The saturation field of the spin-(1, 5/2) Heisenberg chain

Each cell n ∈ ℤ has spins aₙ and bₙ of lengths 1 and 5/2 (ħ = 1), and

H = H₀ − h Sᶻ_total, with H₀ = Σₙ [aₙ·bₙ + bₙ·aₙ₊₁].

Bracket h_sat, the least h at which the polarized state is a ground state.

Upper bounds are rounded up, after adding a tiny safety margin.

The polarized state has ⟨H₀⟩ = 5 per cell. A magnon (one spin lowered by a step) of momentum k costs an eigenvalue of h + T, where the Hermitian matrix T has

T_aa = −5, T_bb = −2, T_ab = 0.5√10 (1 + e^(−ik)).

With u = cos k, det(h + T) = h² − 7h − 5u + 5. This is h(h − 7) at k = 0 and (h − 5)(h − 2) at k = π. Over all k, the largest root in h occurs at k = 0. Below it a magnon lowers the energy, so h_sat ≥ h₁ = 7, where det(h + T) = −5(u − 1).

For each spin let ν = s − Sᶻ and β = S⁺/√(2s). Then, summing the quadratic form over sites, H = const + β†(h + T)β + V, with

V = Σₙ [ν(aₙ)ν(bₙ) + ν(bₙ)ν(aₙ₊₁) + (h − 5) ν(aₙ)(ν(aₙ) − 1)/2 + (h − 2) ν(bₙ)(ν(bₙ) − 1)/5].

At h = 7, with |A|² = A†A, β†(h + T)β = Σₙ [(1/2) |a⁺ₙ + b⁺ₙ|² + (1/2) |b⁺ₙ + a⁺ₙ₊₁|²]. Every part is nonnegative at h₁, so h_sat = h₁ exactly.

For comparison, H is the sum of the translates of

K = a₁·b₁ + b₁·a₂ − h[(1/2) (aᶻ₁ + aᶻ₂) + bᶻ₁],

whose polarized state lies below all its states with 1, 2, 3 and 4 magnons beyond h ≈ 7.00000, 6.431, 5.902 and 5.425 respectively (no larger number needs more than the highest of these), so h_sat ≤ 7.00001.

With coupling g on bₙ·aₙ₊₁, the cluster b₁…b₃ confirms each h₁ as h_sat to 0.00001:

g | h₁ | reached at
−1 | √10 ≈ 3.1623 | k = π
0.25 | 4.375 | k = 0
0.5 | 5.25 | k = 0
1.5 | 8.75 | k = 0
2 | 10.5 | k = 0
3 | 14 | k = 0